Bosons with three-body repulsion on the honeycomb lattice at fixed chemical potential: moment bootstrap

Each site of the infinite honeycomb lattice holds any number of bosons, n = b†b. A site has 3 neighbours.
H = −Σ_⟨ij⟩ (b_i†b_j + h.c.) + 4 Σ n_i(n_i − 1) + (4/3) Σ n_i(n_i − 1)(n_i − 2) − 4 Σ n_i.
Bound e, the lowest energy per site over all particle numbers.

Bounds and proved ranges are rounded outwards (lower ends down, upper ends up). Gaps come from the rounded bounds.

For a first lower bound, dropping (b_i − b_j)†(b_i − b_j) ≥ 0 from every bond leaves 4n(n − 1) + (4/3)n(n − 1)(n − 2) − 7n on each site. For n = 0, 1, 2, … this convex function starts 0, −7, −6, 11, so e ≥ −7.

Trial states give the upper bounds −4.836 from a mean-field product with ⟨n⟩ = 1.15 and |⟨b⟩| = 0.87; −4.913 from a product of clusters of 4 sites.

The bootstrap works with the moments of a large periodic lattice's ground state, which stays a ground state when averaged over the space group, complex conjugation and the global phase. Let 1 be a neighbour of site 0, and average over the choices. Then
e = −4⟨n⟩ + 4⟨b†²b²⟩ + (4/3)⟨b†³b³⟩ − 3⟨b₀†b₁⟩.
Minimizing this under constraints that the ground state obeys gives a lower bound. For any operators O, the matrix ⟨O†O′⟩ is positive (positivity), and ⟨[H, O]⟩ = 0 (stationarity). As no O can lower the energy, the matrix G(O, O′) = ½⟨O†[H, O′] + O′†[H, O]⟩ is positive too (stability). For example,
G(b, b) = 4⟨n⟩ − 8⟨b†²b²⟩ − 4⟨b†³b³⟩ + 3⟨b₀†b₁⟩
G(b†, b†) = −4 + 12⟨n⟩ + 20⟨b†²b²⟩ + 4⟨b†³b³⟩ − 3⟨b₀†b₁⟩
G(n, n) = 3⟨b₀†b₁⟩
G(b², b²) = −24⟨b†³b³⟩ − 8⟨b†⁴b⁴⟩ + 6⟨b₀†²b₀b₁⟩
G(b†b², b†b²) = −4⟨b†²b²⟩ − 36⟨b†³b³⟩ − 28⟨b†⁴b⁴⟩ − 4⟨b†⁵b⁵⟩ + 6⟨b₀†²b₀b₁⟩ + 3⟨b₀†³b₀²b₁⟩
G(b†², b†²) = 144⟨n⟩ + 240⟨b†²b²⟩ + 88⟨b†³b³⟩ + 8⟨b†⁴b⁴⟩ − 12⟨b₀†b₁⟩ − 6⟨b₀†²b₀b₁⟩
G(b, b†b²) = −4⟨b†²b²⟩ − 16⟨b†³b³⟩ − 4⟨b†⁴b⁴⟩ + 3⟨b₀†²b₀b₁⟩

The first rung is positivity for the operators 1, b₀², b₀³, and b, b† and n on site 0 and its 3 neighbours. Later rungs add stationarity and stability, which grow with the moments in use, and these groups of operators with their adjoints (not counting any that the first rung has):
hops (24 operators): b_i†b_j, n_j on bonds with an end within one step
far (30 operators): b within three steps
two-step (18 operators): b_i†b_k for two-step paths that contain site 0
cubics (104 operators): b_i, n_i b_i, n_i b_j, b_i†b_j² on the hops' bonds
pairs (37 operators): b_i², b_i b_j there
quartics (55 operators): b_i†²b_i², b_i†²b_i b_j, n_i n_j there
integers: ⟨O†(n₀ − m)(n₀ − m − 1)O′⟩ is positive, for m = 0…3 and O of degree 2 or less
Each dual certificate is checked in interval arithmetic. Its residual is controlled by a priori bounds ⟨b†ᵏbᵏ⟩ ≤ 1.9, 1.7, 0.91, 0.73, … for k = 1, 2, …, which follow from G(bᵏ, bᵏ) ≥ 0.

Each row keeps the earlier constraints. Where there was a choice, the first column shows the gap that each candidate would leave, and the best was taken. Gaps to −4.913 are relative to the size of the best trial state's hopping energy, which is 2.32.
gap if added | added | moments | largest matrix | e ≥ | gap | seconds (other candidates excluded)
– | first rung | 7 | 5 | −7.563 | 114% | 0.02
– | stationarity and stability | 13 | 5 | −7.563 | 114% | 0.01
hops 37%, far 114%, two-step 72%, cubics 25%, pairs 114%, quartics 94%, integers 90% | cubics | 147 | 56 | −5.495 | 25% | 0.1
hops 18%, far 25%, two-step 22%, pairs 25%, quartics 20%, integers 24% | hops | 262 | 56 | −5.325 | 18% | 0.2
far 18%, two-step 16%, pairs 18%, quartics 15%, integers 16% | quartics | 475 | 84 | −5.272 | 15% | 0.7
far 15%, two-step 14%, pairs 15%, integers 13% | integers | 517 | 84 | −5.224 | 13% | 1
far 13%, two-step 12%, pairs 13% | two-step | 933 | 102 | −5.193 | 12% | 3
far 12%, pairs 11% | pairs | 1053 | 102 | −5.172 | 11% | 4
– | far | 1087 | 102 | −5.162 | 11% | 3
The last rung has 47 stationarity equations. Its gap is 16%* without quartics, 15% without stability, 14% without hops, 14% without integers, 12% without two-step, 12% without cubics, 12% without pairs and still 11% without far or without stationarity. An asterisk means that the solver stalled short of the optimum, and the entry is the best that was certified with those constraints or some of them.

Some optimal moments of the first and last rungs follow. They are uncertified, and quantities at an optimum use their unrounded values. Extremizing a moment on the last rung, with the energy held below the best trial state's, proves a range for it. A dash marks a first-rung moment that isn't in e.
moment | first rung | last rung | proved range
⟨n⟩ | 1.38 | 1.18 | 0.95 to 1.36
⟨b†²b²⟩ | 0.52 | 0.50 | 0.18 to 0.83
⟨b₀†b₁⟩ | 1.38 | 0.82 | 0.53 to 1.01
⟨n₀n₁⟩ | – | 1.32 | 0.84 to 1.77
⟨b†³b³⟩ | 0.00 | 0.03 | 0.001 to 0.17
The bounds leave open whether the density is exactly 1. In all, −5.162 ≤ e ≤ −4.913. Fitted to the last rung's moments, the operator A ≈ b₀ + 1.21n₀b₀ − 0.72 Σ_j b_j + 0.24n₀ Σ_j b_j − 0.23 Σ_j n_j b_j has ⟨A†A⟩ = 0.019 before rounding, against 1.2 for its first term alone, so its square is a nearly tight constraint.

With stationarity, stability, cubics, hops and quartics added, at other chemical potentials:
coefficient of Σ n | e ≥ | trial state's e | ⟨n⟩
0 | −1.32 | −1.15 | 0.49 to 0.94
−2 | −3.07 | −2.80 | 0.74 to 1.21
−6 | −7.93 | −7.42 | 1.10 to 1.69
−8 | −10.95 | −10.34 | 1.26 to 1.86